Bazley's projection for a perturbed oscillator in three dimensions

(a) A particle in three dimensions has H = −∇² + V with V = V₀ + P, V₀ = r² and P = 1/(r² + 2) (ħ²/2m = 1). E₀ is its lowest energy. Bound E₀ from below using only matrix elements of 1/P.
(b) As in (a), with P = 1/(r² + 4).

Bounds are rounded outwards (lower ones down, upper ones up). Gaps and percentages come from the rounded numbers as printed.

(a) The ground state has no node, so work among radial states. Here ∇²ψ = ψ″ + 2ψ′/r, with weight r².

With V₀ alone the levels are eₙ = 4n + 3, so E₀ ≥ 3. As P > 0, Cauchy–Schwarz gives P ≥ Σ|φᵢ⟩(M⁻¹)ᵢⱼ⟨φⱼ| over the first few eigenfunctions, with Mᵢⱼ = (φᵢ, φⱼ/P). This leaves all other levels unmoved. Here 1/P = r² + 2. In units of ‖φ₀‖², integrals are averages over e^(−r²), with ⟨rⁿ⁺²⟩/⟨rⁿ⟩ = (n + 3)/2.

Start with φ₀ = e^(−r²/2):
  M₀₀ = ⟨2 + r²⟩ = 2 + 3/2 = 7/2
The lowest level moves to 3 + 2/7, which is under e₁ = 7 and so bounds E₀.

Add φ₁ = (1 − 2r²/3)e^(−r²/2), of energy 7 and squared norm 2/3:
  M₀₁ = ⟨2 − r²/3 − 2r⁴/3⟩ = 2 − 1/2 − 5/2 = −1
  M₁₁ = ⟨2 − 5r²/3 − 4r⁴/9 + 4r⁶/9⟩ = 2 − 5/2 − 5/3 + 35/6 = 11/3
On this span the operator is diag(e) + M⁻¹diag(‖φ‖²) = [[235/71, 4/71], [6/71, 511/71]]. Its characteristic equation 71E² − 746E + 1691 = 0 has no root below 3.3086, which is under e₂ = 11 and so bounds E₀.

Add φ₂ = (1 − 4r²/3 + 4r⁴/15)e^(−r²/2), of energy 11 and squared norm 8/15:
  M₀₂ = ⟨2 − 5r²/3 − 4r⁴/5 + 4r⁶/15⟩ = 2 − 5/2 − 3 + 7/2 = 0
  M₁₂ = ⟨2 − 3r² + 14r⁴/45 + 4r⁶/5 − 8r⁸/45⟩ = 2 − 9/2 + 7/6 + 21/2 − 21/2 = −4/3
  M₂₂ = ⟨2 − 13r²/3 + 88r⁴/45 + 8r⁶/9 − 128r⁸/225 + 16r¹⁰/225⟩ = 2 − 13/2 + 22/3 + 35/3 − 168/5 + 231/10 = 4
On this span the operator is diag(e) + M⁻¹diag(‖φ‖²) = [[613/185, 12/185, 16/925], [18/185, 1337/185, 56/925], [6/185, 14/185, 10317/925]]. Its characteristic equation 925E³ − 20067E² + 130887E − 246977 = 0 has no root below 3.31183, which is under e₃ = 15 and so bounds E₀.

Upper bound. Take ψ = (2 + r²)φ with φ = e^(−3r²/4), where the prefactor cancels the denominator of P. Averaging over the normalized φ², ⟨rⁿ⁺²⟩/⟨rⁿ⟩ = (n + 3)/3, so ⟨r²⟩ = 1, ⟨r⁴⟩ = 5/3 and ⟨r⁶⟩ = 35/9. Then
  norm = ⟨r⁴ + 4r² + 4⟩ = 5/3 + 4 + 4 = 29/3
  kinetic = ⟨9r⁶/4 + 3r⁴ + r²⟩ = 35/4 + 5 + 1 = 59/4
  potential = ⟨r⁶ + 4r⁴ + 5r² + 2⟩ = 35/9 + 20/3 + 5 + 2 = 158/9
and E₀ ≤ (59/4 + 158/9)/(29/3) = 1163/348 < 3.34196.

So 3.31183 ≤ E₀ ≤ 3.34196, a gap of 9.6% of the shift that P causes (0.313). Numerically (uncertified) E₀ ≈ 3.312678. On the same scale the lower bounds 3.00000, 3.28571, 3.30860 and 3.31183 miss it by 100%, 8.6%, 1.3% and 0.27%, and the upper by 9.4%.

(b) With V₀ alone the levels are eₙ = 4n + 3, so E₀ ≥ 3. Here 1/P = r² + 4.

Start with φ₀ = e^(−r²/2):
  M₀₀ = ⟨4 + r²⟩ = 4 + 3/2 = 11/2
The lowest level moves to 3 + 2/11 = 35/11, which is under e₁ = 7 and so bounds E₀.

Add φ₁ = (1 − 2r²/3)e^(−r²/2), of energy 7 and squared norm 2/3:
  M₀₁ = ⟨4 − 5r²/3 − 2r⁴/3⟩ = 4 − 5/2 − 5/2 = −1
  M₁₁ = ⟨4 − 13r²/3 + 4r⁴/9 + 4r⁶/9⟩ = 4 − 13/2 + 5/3 + 35/6 = 5
On this span the operator is diag(e) + M⁻¹diag(‖φ‖²) = [[169/53, 4/159], [2/53, 1135/159]]. Its characteristic equation 159E² − 1642E + 3619 = 0 has no root below 3.18843, which is under e₂ = 11 and so bounds E₀.

Add φ₂ = (1 − 4r²/3 + 4r⁴/15)e^(−r²/2), of energy 11 and squared norm 8/15:
  M₀₂ = ⟨4 − 13r²/3 − 4r⁴/15 + 4r⁶/15⟩ = 4 − 13/2 − 1 + 7/2 = 0
  M₁₂ = ⟨4 − 7r² + 118r⁴/45 + 4r⁶/9 − 8r⁸/45⟩ = 4 − 21/2 + 59/6 + 35/6 − 21/2 = −4/3
  M₂₂ = ⟨4 − 29r²/3 + 296r⁴/45 − 8r⁶/15 − 32r⁸/75 + 16r¹⁰/225⟩ = 4 − 29/2 + 74/3 − 7 − 126/5 + 231/10 = 76/15
On this span the operator is diag(e) + M⁻¹diag(‖φ‖²) = [[8933/2801, 76/2801, 16/2801], [114/2801, 20025/2801, 88/2801], [30/2801, 110/2801, 31129/2801]]. Its characteristic equation 2801E³ − 60087E² + 385683E − 709709 = 0 has no root below 3.18893, which is under e₃ = 15 and so bounds E₀.

Upper bound. Take ψ = (4 + r²)φ with φ = e^(−2r²/3), where the prefactor cancels the denominator of P. Averaging over the normalized φ², ⟨rⁿ⁺²⟩/⟨rⁿ⟩ = 3(n + 3)/8, so ⟨r²⟩ = 9/8, ⟨r⁴⟩ = 135/64 and ⟨r⁶⟩ = 2835/512. Then
  norm = ⟨r⁴ + 8r² + 16⟩ = 135/64 + 9 + 16 = 1735/64
  kinetic = ⟨16r⁶/9 + 80r⁴/9 + 100r²/9⟩ = 315/32 + 75/4 + 25/2 = 1315/32
  potential = ⟨r⁶ + 8r⁴ + 17r² + 4⟩ = 2835/512 + 135/8 + 153/8 + 4 = 23315/512
and E₀ ≤ (1315/32 + 23315/512)/(1735/64) = 8871/2776 < 3.19561.

So 3.18893 ≤ E₀ ≤ 3.19561, a gap of 3.5% of the shift that P causes (0.189). Numerically (uncertified) E₀ ≈ 3.188998. On the same scale the lower bounds 3.00000, 3.18181, 3.18843 and 3.18893 miss it by 100%, 3.8%, 0.30% and 0.036%, and the upper by 3.5%.